Temple and Schur bounds for Cr₂Mn₂ as an open chain of 4

Sites 1, 4 are Cr³⁺ (s = 3/2); sites 2, 3 are Mn²⁺ (s = 5/2). H = Σ J Sᵢ·Sⱼ over 3 bonds (model values, cm⁻¹):
J = 8 on 1–2, 3–4
J = 1 on 2–3
Bound E(S), the lowest energy of total spin S, and find the ground state's spin.

Bounds are rounded outwards (lower ones down, upper ones up), and the squared elements w and the terms of Schur's sum are rounded up. Errors and differences come from the printed numbers.

With S(…) summing spins, H is H₀ = 8 S₁·S₂ + 8 S₃·S₄ plus V = S₂·S₃. If S(1,2) and S(3,4) have spins a and b, H₀ has Kambe's levels ε = 4 a(a+1) + 4 b(b+1) − 100. Also S₂·S₃ ≥ −(5/2)×(5/2 + 1) = −8.75.

By Weyl, a sector's nth level is at least its nth ε − 8.75; ρ is this bound for n = 2. Its first Kambe state has ⟨H⟩ = η ≥ E, where each bond of V adds J × projection factors × the dot product of the groups it joins. V's squared elements w to other states follow from 6j symbols, and only nonzero ones are listed. Temple gives E ≥ η − Σw/(ρ − η) if η < ρ. The Schur complement gives E ≥ L if L < ρ and Σ w/(ε − 8.75 − L) ≤ η − L.

S = 0, 4 multiplets: (a, b) = (1, 1) at ε = −84, (2, 2) at −52, (3, 3) at −4, (4, 4) at 60.
  η = −84 + 1×(7/4)×(7/4)×(−2) = −90.125, and ρ = −60.75.
  To (2, 2) at −52: w = 1323/320 < 4.13438
  Temple: E ≥ −90.125 − 4.13438/29.375 ≥ −90.266.
  Schur: L = −90.266 works, as 4.13438/29.516 ≤ 0.140073 ≤ 0.141.

S = 1, 10 multiplets: (a, b) = (1, 1) at ε = −84, (1, 2) at −68, (2, 1) at −68, (2, 2) at −52, …
  η = −84 + 1×(7/4)×(7/4)×(−1) = −87.0625, and ρ = −76.75.
  To (1, 2) at −68: w = 1029/256 < 4.0196
  To (2, 1) at −68: w = 1029/256 < 4.0196
  To (2, 2) at −52: w = 3969/1280 < 3.1008
  Temple: E ≥ −87.0625 − 11.14/10.3125 ≥ −88.143.
  Schur: L = −87.898 works, as 4.0196/11.148 + 4.0196/11.148 + 3.1008/27.148 ≤ 0.36057 + 0.36057 + 0.11422 = 0.83536 ≤ 0.8355.

S = 2, 14 multiplets: (a, b) = (1, 1) at ε = −84, (1, 2) at −68, (2, 1) at −68, (2, 2) at −52, …
  η = −84 + 1×(7/4)×(7/4) = −80.9375, and ρ = −76.75.
  To (1, 2) at −68: w = 9261/1280 < 7.236
  To (2, 1) at −68: w = 9261/1280 < 7.236
  To (2, 2) at −52: w = 9261/6400 < 1.448
  Temple: E ≥ −80.9375 − 15.92/4.1875 ≥ −84.740.
  Schur: L = −83.234 works, as 7.236/6.484 + 7.236/6.484 + 1.448/22.484 ≤ 1.116 + 1.116 + 0.0645 = 2.2965 ≤ 2.2965.

Diagonalization certifies −90.249652 ≤ E(0) ≤ −90.249651. Errors from that upper end, relative to η − E ≈ −90.125 + 90.249651 = 0.124651, with Schur and Ritz keeping the lowest Kambe states exactly:
  Weyl: ≥ −92.75 (2006%)
  Temple: ≥ −90.266 (13%)
  1 state: ≥ −90.266 (13%), ≤ −90.125 (100%)
  2 states: ≥ −90.249657 (<0.01%), ≤ −90.24949 (0.13%)
With the true second level, about −56.9861, in place of ρ, Temple's formula would give −90.125 − 4.13438/33.1389 ≈ −90.24976, an error of 0.087%.

For other spins Weyl gives E(3) ≥ −76.75 from (1, 2), E(4) ≥ −60.75 from (2, 2), E(5) ≥ −36.75 from (2, 3), and no less for the rest. So S = 0 is lowest, by between −87.898 + 90.249651 = 2.351651 and −87.0625 + 90.249652 = 3.187152 cm⁻¹.